An exciton in a polarizable monolayer in a magnetic field

The Rytova–Keldysh attraction with screening length r₀ = 2 is v = ∫₀^∞ e^(−t) dt/√(r² + 4t²). In excitonic units the relative motion in the continuum plane has H = −½∇² + V, with V = −v + 0.125r² for equal masses and zero pseudomomentum in a field B = 1. Enclose E, the lowest level with angular momentum m = 0.

Bounds are rounded outwards (lower ones down, upper ones up), and coefficients so as to lower each tangent and raise the parabola. Gaps and percentages come from the printed numbers.

Near 0, v ≈ 0.5 ln(2.246/r) + 0.25r, and far out v ≈ 1/r − 4/r³. Since V ≥ −1/r, the Coulomb level with no nodes, n = 1/2, gives E ≥ −1²/(2·0.5²) = −2. V is convex in 1/r, so it lies above its tangent at r = 0.7, −0.157 − 0.3532/r. Hence E ≥ −0.157 − 0.3532²/(2·0.5²) ≥ −0.4066. V is concave in r², so it lies below the parabola −0.695 + 0.2393r² that touches at r = 1.2. Its frequency is ω = √0.4786, so E ≤ −0.695 + ω ≤ −0.003.

The positive function ψ = (r + 4.5)^(14.4) exp(−3.41r) has
  Hψ/ψ = V − 5.81405 + 0.105/r + 50.704/(r + 4.5) − 96.48/(r + 4.5)².
Interval arithmetic shows that this exceeds −0.16 everywhere, so by Barta's theorem E does too.
Some values, each from the unrounded v:
r | r·v | V | tangent | parabola | Hψ/ψ
0.03 | 0.0650 | −2.17 | −11.9 | −0.695 | 2.01
0.1 | 0.158 | −1.58 | −3.69 | −0.693 | 0.121
0.3 | 0.322 | −1.06 | −1.33 | −0.673 | −0.150
0.5 | 0.428 | −0.825 | −0.863 | −0.635 | −0.147
0.8 | 0.538 | −0.592 | −0.599 | −0.542 | −0.143
1 | 0.592 | −0.467 | −0.510 | −0.456 | −0.147
2 | 0.755 | 0.123 | −0.334 | 0.262 | −0.122
3 | 0.835 | 0.847 | −0.275 | 1.46 | 0.113
5 | 0.911 | 2.94 | −0.228 | 5.29 | 1.42

Temple's E ≥ ⟨H⟩ − variance/(ρ − ⟨H⟩) needs a floor ρ under all but one level of m = 0. The tangent at r = 1.6, with n = 3/2, gives 0.8158 − 1.499²/(2·1.5²) ≥ 0.3164. Counting nodes in a staircase below V gives ρ = 1.02. The trial φ = (1 + 1.4r)exp(−1.4r) has Hφ = (1.96 − 1.372r)exp(−1.4r) + Vφ, so ⟨H⟩ ≈ 0.32667 − 0.65233 + 0.21259 = −0.11307, the first term being kinetic, with variance 0.0294. Subtracting 0.0294/1.13 gives E ≥ −0.140.

Lehmann's and Ritz's bounds from (1 + αr)exp(−αr), with a geometric sequence of α chosen afresh in each row. The moments (uncertified) are Ritz's, and the variance is that of the mixture with the highest Temple bound. Gaps are relative to the last ⟨v⟩.
functions | first α | ratio | ⟨r⟩ | ⟨v⟩ | variance | lower | upper | gap/⟨v⟩ | seconds, given the α
1 | 1.4 | – | 1.11 | 0.652 | 0.029 | −0.140 | −0.113 | 0.041 | 0.03
2 | 1.7 | 1.2 | 1.06 | 0.661 | 0.011 | −0.1333 | −0.1233 | 0.015 | 0.02
3 | 2 | 1.2 | 1.05 | 0.662 | 0.0020 | −0.1282 | −0.1264 | 0.0027 | 0.02
5 | 1 | 1.3 | 1.05 | 0.663 | 4.9e-4 | −0.12756 | −0.12715 | 6.2e-4 | 0.03
8 | 2 | 1.2 | 1.05 | 0.662 | 1.1e-4 | −0.127238 | −0.127199 | 5.9e-5 | 0.04
12 | 2 | 1.2 | 1.05 | 0.662 | 1.2e-5 | −0.1272088 | −0.1272018 | 1.1e-5 | 0.06
17 | 0.7 | 1.3 | 1.05 | 0.662 | 2.5e-6 | −0.1272041 | −0.1272021 | 3.0e-6 | 0.08

So −0.1272041 ≤ E ≤ −0.1272021. Half of the variance comes from r < 3.2 with one function, and from r < 1.6 with 17. Relative to ⟨v⟩, the earlier lower bounds fall short of the best upper one by 283% (Coulomb), 42% (tangent) and 5.0% (Barta).

Varying r₀:
r₀ | tangent | parabola | lower | upper
0.7 | −0.828 | −0.202 | −0.49582 | −0.49568
1.4 | −0.536 | −0.073 | −0.24294 | −0.24291
2 | −0.4066 | −0.003 | −0.12721 | −0.12720
2.8 | −0.2996 | 0.0641 | −0.02834 | −0.02832
5.6 | −0.1182 | 0.1907 | 0.14201 | 0.14203